Consistent marginals for the spin-(3/2, 1) XXZ two-leg ladder

Each cell n ∈ ℤ has spins aₙ and bₙ of lengths 3/2 and 1 (ħ = 1), and

H = Σₙ [aˣₙaˣₙ₊₁ + aʸₙaʸₙ₊₁ + bˣₙbˣₙ₊₁ + bʸₙbʸₙ₊₁ + 2 (aᶻₙaᶻₙ₊₁ + bᶻₙbᶻₙ₊₁) + 0.5 (aˣₙbˣₙ + aʸₙbʸₙ) + aᶻₙbᶻₙ].

Bound the ground-state energy per cell, e, by requiring a cluster's density matrix to look translation invariant.

Gaps and percentages come from the printed, rounded numbers, unless stated otherwise.

On the consecutive sites a₁, b₁, a₂, b₂, a₃ (written a₁…a₃), sharing each term equally among its copies gives

K = (1/2) (aˣ₁aˣ₂ + aʸ₁aʸ₂ + aˣ₂aˣ₃ + aʸ₂aʸ₃ + aᶻ₁bᶻ₁ + aᶻ₂bᶻ₂) + bˣ₁bˣ₂ + bʸ₁bʸ₂ + aᶻ₁aᶻ₂ + aᶻ₂aᶻ₃ + 2 bᶻ₁bᶻ₂ + (1/4) (aˣ₁bˣ₁ + aʸ₁bʸ₁ + aˣ₂bˣ₂ + aʸ₂bʸ₂),

whose translates add up to H. The lowest sectors of K begin at −7.365 for total Sᶻ = ±½ (96 states), −8.6141 for ±3/2 (81) and −6.149 for ±5/2 (57). So e ≥ −8.6141 (bounds are verified and rounded outwards). Averaged over translations, the true state has the same reduced density matrix (marginal) on a₁b₁a₂ and a₂b₂a₃, and minimizing ⟨K⟩ under that condition raises the bound to −8.5192. To see what matters, each row below requires one more operator to have the same mean on all its copies in the cluster. Each was picked for its gain and simplicity, from up to 13 tried at that step. Any last rows that gained almost nothing are left out.

operator | copies' means in the previous optimal density matrix | e ≥ | part of the full gain so far | lost if only this row is dropped (from unrounded values)
(aᶻₙ)² | 2.167, 2.100, 2.169 | −8.5492 | 68% | 65%
aˣₙbˣₙ + aʸₙbʸₙ | −0.33, −0.12 | −8.5313 | 87% | 10%
bˣₙaˣₙ₊₁ + bʸₙaʸₙ₊₁ | 0.073, 0.037 | −8.5215 | 98% | 10%

The multipliers of these conditions add terms that cancel between translates. Rounded, they give the certificate

K′ = 0.5 (aˣ₁aˣ₂ + aʸ₁aʸ₂) + 0.5 (aˣ₂aˣ₃ + aʸ₂aʸ₃) + bˣ₁bˣ₂ + bʸ₁bʸ₂ + aᶻ₁aᶻ₂ + aᶻ₂aᶻ₃ + 2 bᶻ₁bᶻ₂ + 0.15 (aˣ₁bˣ₁ + aʸ₁bʸ₁) + 0.35 (aˣ₂bˣ₂ + aʸ₂bʸ₂) + 0.5 aᶻ₁bᶻ₁ + 0.5 aᶻ₂bᶻ₂ + 0.85 (aᶻ₁)² − 1.4 (aᶻ₂)² + 0.55 (aᶻ₃)² + 0.55 (bˣ₁aˣ₂ + bʸ₁aʸ₂) − 0.55 (bˣ₂aˣ₃ + bʸ₂aʸ₃).

The lowest sectors of K′ begin at −8.5225 for total Sᶻ = ±½, −8.5217 for ±3/2 and −6.104 for ±5/2. So e ≥ −8.5225. The last row's −8.5215 uses the multipliers before rounding, and the full −8.5192 uses all the conditions, in separate certificates.

Matrix-product states of bond dimension χ give e ≤ −8.221 (χ = 2), −8.336 (χ = 4), −8.3412 (χ = 8) and −8.3415 (χ = 16 to 32). The best product state found has −8.0000, so the correlation energy is about 0.3415. The table's three lower bounds impose no condition, equal means for the terms of H, and equal marginals. The gap from the third to −8.3415 is given relative to the correlation energy.

best cluster tried of each length | states | no condition | terms of H | marginals | gap | time
a₁…b₂ | 144 | −8.883 | −8.883 | −8.883 | 159% | 0.5 s
a₁…a₃ | 576 | −8.6141 | −8.569 | −8.5192 | 52% | 1 s
b₁…a₄ | 1728 | −8.486 | −8.475 | −8.3501 | 2.5% | 9 s

Hence −8.3501 ≤ e ≤ −8.3415. The lower bound comes from the marginals on b₁…a₄, by a separate certificate that is not printed. On b₁…a₄, operators outside H close 94% of the gap left at −8.475.

uncertified mean | optimum on 5 spins | on 6 | trial state
aˣₙaˣₙ₊₁ + aʸₙaʸₙ₊₁ | −0.443 | −0.424 | −0.402
bˣₙbˣₙ₊₁ + bʸₙbʸₙ₊₁ | −0.591 | −0.242 | −0.230
aᶻₙaᶻₙ₊₁ | −2.142 | −2.145 | −2.153
bᶻₙbᶻₙ₊₁ | −0.913 | −0.951 | −0.954
aˣₙbˣₙ + aʸₙbʸₙ | −0.125 | −0.157 | −0.148
aᶻₙbᶻₙ | −1.313 | −1.414 | −1.421
(aᶻₙ)² | 2.165 | 2.168 | 2.174
bˣₙaˣₙ₊₁ + bʸₙaʸₙ₊₁ | 0.066 | 0.042 | 0.037

The optimum has entropy 1.24 bits on a₁…a₃ but 1.77 on a₁b₁a₂, a drop that no translation-invariant state can have. On b₁…a₄ the drop is 0.067 bits.

With coefficient g on O = aᶻₙbᶻₙ, equal marginals within a₁…a₃ and freshly optimized trial states with χ ≤ 16 give:

g | e ≥ | e ≤ | product state | gap | ⟨O⟩ at the optimum | in the trial state
0.25 | −7.645 | −7.291 | −6.875 | 85% | −0.836 | −1.371
0.5 | −7.898 | −7.637 | −7.250 | 67% | −1.135 | −1.393
1 | −8.5192 | −8.3415 | −8.0000 | 52% | −1.313 | −1.421
1.5 | −9.194 | −9.056 | −8.750 | 45% | −1.375 | −1.438
2 | −9.890 | −9.778 | −9.500 | 40% | −1.408 | −1.450